Delsarte–Yudin bounds for 27 particles on the sphere S⁴ with the Hertzian repulsion max(0, 1 − r/1.7)^(5/2)

N = 27 classical particles lie on the unit sphere in ℝ⁵, and r is the chord between two. The energy E sums max(0, 1 − r/1.7)^(5/2) over all 351 pairs, and E₀ is its minimum. Particles may coincide.

Bounds are rounded outwards (lower ones down, upper ones up). Gaps and the slack on the trial come from the printed bounds, and shares of the slack are rounded so that they add up.

Write max(0, 1 − r/1.7)^(5/2) as f(t), with t = x·y = 1 − r²/2. The zonal polynomials of S⁴ are P₁ = t, P₂ = (5t² − 1)/4, P₃ = (7t³ − 3t)/4, P₄ = (21t⁴ − 14t² + 1)/8, P₅ = (33t⁵ − 30t³ + 5t)/8, … By the addition theorem, each structure factor S_k = 1 + (2/27) Σ_pairs P_k(t) is a sum of squares. For h = Σ c_k P_k,
E = 364.5 c₀ − 13.5 h(1) + Σ_pairs (f − h) + 13.5 Σ_(k≥1) c_k S_k,
so E₀ ≥ 364.5 c₀ − 13.5 h(1) if h ≤ f and c₁, c₂, … ≥ 0. Numerically f = 0.0516 + 0.153 P₁ + 0.191 P₂ + 0.141 P₃ + 0.0821 P₄ + 0.0567 P₅ + 0.0436 P₆ + 0.0316 P₇ + 0.0254 P₈ + … No coefficient with 1 ≤ k ≤ 20 is below −10⁻⁵.

Linear programs find h, and interval arithmetic proves h ≤ f. The dual optimum (uncertified) gives a particle w partners at each contact point t, and its first negative S_k shows the least degree worth trying next.
degree | t (w) with w ≥ 0.01 | f(t) | lower bound | next S_k ≤ −0.002 (k ≤ 20) | seconds
1 | −0.038 (26) | 0.009 | 3.17 | S₂ = −5.5 | 0.05
2 | −1 (4), 0.136 (22) | 0, 0.024 | 7.27 | S₃ = −5.1 | 0.08
3 | −0.509 (11.2), 0.318 (14.8) | 0, 0.055 | 10.950 | S₄ = −1.1 | 0.09
4 | −1 (0.01), −0.741 (3.3), −0.293 (10.5), 0.37 (12.2) | 0, 0, 0.001, 0.067 | 11.2031 | S₈ = −0.26 | 0.06
8 | −1 (0.14), −0.714 (3.3), −0.294 (10.2), 0.369 (12.3) | 0, 0, 0.001, 0.067 | 11.2033 | – | 0.07

The best of 300 descents has, numerically, 27 inequivalent sites, with t from −0.988 to 0.508. Its S_k start 5.2×10⁻⁶, 0.00037, 0.00055, 0.046, 1.5, 1.9, 1.0, 0.60. Its verified energy gives 11.2033 ≤ E₀ ≤ 11.2758. Random positions average 18.119, so the correlation energy (the amount that the upper bound saves) is 6.843. Relative to the correlation energy, the gap is 118% at degree 1, 59% at 2, 4.8% at 3, 1.1% at 4 and 1.1% at 8.

A short certificate is exactly
h = 0.047128 + 0.13491 P₁ + 0.15408 P₂ + 0.0864 P₃ + 0.0201 P₄,
with h ≤ f proved on 32 subintervals. It has h(1) = 0.442618 against f(1) = 1, so E₀ ≥ 11.2028. Its slack on the trial is 0.0730. From unrounded values, the S_k supply 19.0% of that, including S₄ (17.0%). The table shares out the rest, assigning the trial's pairs to the nearest local minimum of f − h.
t | P₁, P₂, P₃, P₄ | f | h | pairs | share of slack
−1 | −1, 1, −1, 1 | 0 | −0.000002 | 3 | 0.2%
−0.741 | −0.741, 0.436, −0.156, −0.044 | 0 | −0.000003 | 52 | 4.4%
−0.293 | −0.293, −0.143, 0.176, −0.006 | 0.000679 | 0.000679 | 129 | 24.5%
0.37 | 0.37, −0.079, −0.189, −0.065 | 0.067261 | 0.067260 | 167 | 51.9%

The same h gives E₀ ≥ 0.023564N² − 0.221309N for every N.
N | lower | upper
25 | 9.1947 | 9.2461
26 | 10.1752 | 10.2391
27 | 11.2028 | 11.2758
28 | 12.2775 | 12.3578
29 | 13.3993 | 13.4884